Frustrating spins 1/2 on a centred wheel with 8 spokes

All 9 sites have spin s = 1/2. H = Σ J Sᵢ·Sⱼ over 16 bonds:
J = 3 on 2–9, 4–9, 7–9
J = 1 on 1–2, 2–3, 3–4, 4–5, 6–7, 7–8
J = x on 1–8, 1–9, 3–9, 5–6, 5–9, 6–9, 8–9
As x rises from 0, bound the first point x* at which the ground state's total spin changes.

Bounds are rounded outwards (lower ones down, upper ones up), and the intercepts and slopes of the states' lines are rounded up. Percentages come from the printed bounds.

Write H = A + xB. For x ≤ 0, Lieb–Mattis applies to the sublattices {1,3,5,6,8,9} and {2,4,7}, of spins 6×1/2 = 3 and 3×1/2 = 3/2, so S = 3/2. Let E be the lowest energy with S = 3/2, and F that of the other 4 sectors. Certified diagonalization (<0.1 s) gives, at x = 0:
S | multiplets | energy ≥ | slope ⟨B⟩ ≤
1/2 | 42 | −5.591 | 0.086
3/2 | 48 | −5.866 | 1.392
5/2 | 27 | −4.438 | 0.978
7/2 | 8 | −2.573 | 0.227
9/2 | 1 | 3.749 | 1.751

Split B into solvable pieces, with S(…) summing spins:
  0.5 S(1,8,9)² ≥ 0.5×(1/2)×(3/2) = 0.375; likewise S(5,6,9)²
  S₃·S₉ ≥ −(1/2)×(1/2 + 1) = −0.75
Subtract the squares' s(s+1) terms, 3×0.75 = 2.25. So B ≥ 2×0.375 − 0.75 − 2.25 = −2.25. By Weyl, F ≥ −5.591 − 2.25x while E's state at x = 0 gives E ≤ −5.865 + 1.392x, so x* ≥ 0.274/3.642 ≥ 0.0752.

E and F are concave, so they lie above their chords and below their states' lines ⟨A⟩ + x⟨B⟩. The spin holds while one of E's lines is under F's chords, and has changed once one of F's lines is under E's chords. A coarse scan first finds the spin changed at x = 0.5, so start there.
x = 0.5: E ≥ −5.228 with line −5.772 + 1.091x, and F ≥ −5.646 (S = 1/2) with line −5.392 − 0.505x.
  −5.865 + 1.392x minus F's chord is −0.274 at 0 and 0.477 at 0.5, so x* ≥ 0.5×0.274/0.751 ≥ 0.182.
  S = 1/2's line from x = 0, −5.59 + 0.086x, minus E's chord is 0.276 at 0 and −0.319 at 0.5, so x* ≤ 0.5×0.276/0.595 ≤ 0.232.
x = 0.2: E ≥ −5.595 with line −5.857 + 1.316x, and F ≥ −5.584 (S = 1/2) with line −5.579 − 0.019x.
  [0, 0.2] is safe: at worst, at 0.2, −5.593 < −5.584.
  −5.857 + 1.316x minus F's chord is −0.0098 at 0.2 and 0.447 at 0.5, so x* ≥ 0.2 + 0.3×0.0098/0.4568 ≥ 0.2064.
  −5.579 − 0.019x minus E's chord is 0.0122 at 0.2 and −0.3605 at 0.5, so x* ≤ 0.2 + 0.3×0.0122/0.3727 ≤ 0.2099.
x = 0.212: E ≥ −5.5789 with line −5.8564 + 1.3095x, and F ≥ −5.5833 (S = 1/2) with line −5.5771 − 0.0288x.
  −5.8564 + 1.3095x minus F's chord is −0.0105 at 0.2 and 0.004514 at 0.212, so x* ≥ 0.2 + 0.012×0.0105/0.015014 ≥ 0.2083.
  −5.5771 − 0.0288x minus E's chord is 0.01214 at 0.2 and −0.0043056 at 0.212, so x* ≤ 0.2 + 0.012×0.01214/0.0164456 ≤ 0.2089.

So 0.2083 ≤ x* ≤ 0.2089. The width is 0.29% of the lower end, and Weyl's bound reached 36% of that end. To first order in x, S = 1/2 would cross at (−5.591 + 5.866)/(1.392 − 0.086) ≈ 0.211. Classical spins start to cant near 0.220. Further diagonalization finds a ground state with S = 1/2 at x = 0.21, 0.5, 1, 1.5, 2 and 3; S = 3/2 at x = 5 and 10.